Stretching zero-point energy of vinylstannane

Consider the 8 bonds of vinylstannane (SMILES C=[CH][SnH3]), leaving out all other motion: 1 is C–C (1.337 Å, a = 1.84 Å⁻¹); 2 is C–Sn (2.159 Å, a = 1.38 Å⁻¹); 3 is C–H (1.098 Å, a = 1.95 Å⁻¹); 4 is C–H (1.098 Å, a = 1.94 Å⁻¹); 5 is C–H (1.096 Å, a = 1.93 Å⁻¹); 6 and 7 are Sn–H (1.721 Å, a = 1.33 Å⁻¹); 8 is Sn–H (1.721 Å, a = 1.33 Å⁻¹). With Δrᵢ a bond's extension and aᵢ its Morse parameter, let xᵢ = aᵢΔrᵢ ∈ ℝ, pᵢ = −i∂/∂xᵢ and yᵢ = 1 − exp(−xᵢ). Wilson's kinetic matrix and B3LYP/def2-SVP force constants, rounded and without couplings under 0.4%, give symmetric matrices g and f. In cm⁻¹, H = p·gp + y·fy, with

p·gp = 9.51p₁² + 2.94p₂² + 68.9p₃² + 68.2p₄² + 67.5p₅² + 29.8(p₆² + p₇² + p₈²) − 4p₁p₂ − 4.8p₁p₃ − 5.3p₁p₄ − 5.4p₁p₅ − 3.4p₂p₃ − 0.18(p₂p₆ + p₂p₇) − 0.17p₂p₈ − 4.5p₄p₅,
y·fy = 72600y₁² + 28500y₂² + 35800y₃² + 36300y₄² + 37000y₅² + 30100(y₆² + y₇²) + 30300y₈² + 2800y₁y₂ + 800y₁y₃ + 1500y₁y₄ + 1600y₁y₅ + 260y₂y₃ + 480(y₂y₆ + y₂y₇) + 300y₂y₈ + 340y₄y₅.

Bound its lowest eigenvalue E. All claims are about this model, not about experiment.

Bounds, including any figure marked "at least", are rounded outwards (lower ones down, upper ones up); within lower bounds, ε and d·η/2 are rounded up, and the bonds' energies down. The percentages below come from the printed numbers.

Uncoupled, each bond would be a Morse oscillator with energy √(gᵢᵢfᵢᵢ) − gᵢᵢ/4, in all 828.541 + 288.730 + 1553.323 + 1556.373 + 1563.473 + 2·939.640 + 942.782 = 8612.502. Since |2gᵢⱼpᵢpⱼ| ≤ ε(gᵢᵢpᵢ² + gⱼⱼpⱼ²) for ε = |gᵢⱼ|/√(gᵢᵢgⱼⱼ), and likewise for f, paying for the cross terms leaves the shares (0.315, 0.471, 0.786, 0.861, 0.859, 0.99, 0.99, 0.99) of the gᵢᵢ and (0.93, 0.94, 0.987, 0.98, 0.979, 0.991, 0.991, 0.994) of the fᵢᵢ. So E ≥ 448.98 + 192.26 + 1369.77 + 1430.62 + 1434.74 + 2·930.71 + 935.25 = 7673.04, and with one quantum in bond 2 the next level is at least 8055.48.

Completing a square with any vector field F(x) gives p·gp ≥ div F − F·g⁻¹F. Take F = N(y − η) for a matrix N with diagonal d, so that div F = Σdᵢ(1 − yᵢ), and put η = f⁻¹d/2. What remains is a quadratic form, and

E ≥ tr N − d·η/2 whenever f − Nᵀg⁻¹N ⪰ 0.

For N = diag(545.4, 145.8, 1446, 1480.1, 1485.4, 944.7, 944.7, 947.5) that matrix has the pivots 34200, 18800, 2900, 2620, 318, 104, 82.2, 6.28, and E ≥ 7939.6 − 67.56. The choice N = √(gf) makes the matrix vanish. Its trace is half the sum of the harmonic frequencies 523.4, 1639.7, 1894.1, 1894.2, 1900.4, 3113.8, 3146.1, 3198.8, which before their rounding is at least 8655.186. It has d = (818.61, 272.66, 1569.17, 1571.75, 1578.60, 947.08, 947.08, 950.23) and η = (0.00498, 0.00409, 0.0218, 0.0214, 0.0211, 0.0157, 0.0157, 0.0157), whose unrounded values give d·η/2 ≤ 75.577.

From above, take the product of exp(−bᵢ(1 − mᵢ)xᵢ + bᵢyᵢ), with b = (87.37, 98.46, 22.79, 23.07, 23.41, 31.78, 31.78, 31.89) and means ⟨y⟩ = m = (0.00506, 0.00438, 0.0219, 0.0215, 0.0211, 0.0157, 0.0157, 0.0157). Its energy is 4268.43 (kinetic) + 4268.98 (variances) + 75.89 (m·fm). Ritz's method multiplies it by polynomials in y. Each distance below is to the best opposite bound, 8579.609 or 8579.700, relative to the anharmonic correction 75.577.

method | bound | distance | time
N diagonal | ≥ 7872.04 | 936% | 50 ms
N on bonds that meet (32 entries) | ≥ 8575.2 | 6.0% | 60 ms
N full (64 entries) | ≥ 8579.609 | 0.12% | 30 ms
degree 0 (1 function) | ≤ 8613.4 | 45% | 60 ms
degree 2 (45 functions) | ≤ 8581.0 | 1.8% | 60 ms
degree 4 (495 functions) | ≤ 8579.75 | 0.19% | 90 ms
degree 6 (3003 functions) | ≤ 8579.700 | 0.12% | 200 ms

Temple's inequality cannot start, since 8055.48 is 524 below the trial energy. So 8579.609 ≤ E ≤ 8579.700 for vinylstannane, and the uncoupled value is too high by at least 32.

Forcing some entries of N to zero, and maximizing its trace again, shows what the 5 kinds of pair with the largest |NᵢⱼNⱼᵢ| are worth; the loss is the fall in the lower bound. Couplings are relative to the geometric mean of the diagonal, and the correlation of the y's is the Ritz state's.

pairs | bonds | in g | in f | correlation | loss
(1,2) | C–C, C–Sn | −0.378 | 0.031 | −0.191 | 190
(1,5) | C–C, C–H | −0.107 | 0.015 | −0.059 | 92
(1,4) | C–C, C–H | −0.104 | 0.015 | −0.057 | 90
(1,3) | C–C, C–H | −0.094 | 0.008 | −0.049 | 89
(2,3) | C–Sn, C–H | −0.119 | 0.004 | −0.049 | 78

For other masses, recalculate the full N, and the Ritz value at degree 6 with b and m adapted to the new g. A deuteron on bond 3 makes g₃₃ = 37.12 and 8165.57 ≤ E ≤ 8165.68. A deuteron on bond 4 makes g₄₄ = 36.75 and 8166.285 ≤ E ≤ 8166.384. A deuteron on bond 5 makes g₅₅ = 36.37 and 8164.192 ≤ E ≤ 8164.292. A deuteron on bond 6 makes g₆₆ = 15.02 and 8308.577 ≤ E ≤ 8308.667. A deuteron on bond 8 makes g₈₈ = 15.02 and 8307.672 ≤ E ≤ 8307.762. In this model deuterium therefore prefers bond 5 (C–H), by at least 1.2 cm⁻¹.

Gaps and ratios use the printed bounds unless stated. Intermediate decimals and uncertified values are each rounded from full precision. The final lower bound is that of the full N, kept to eight decimals.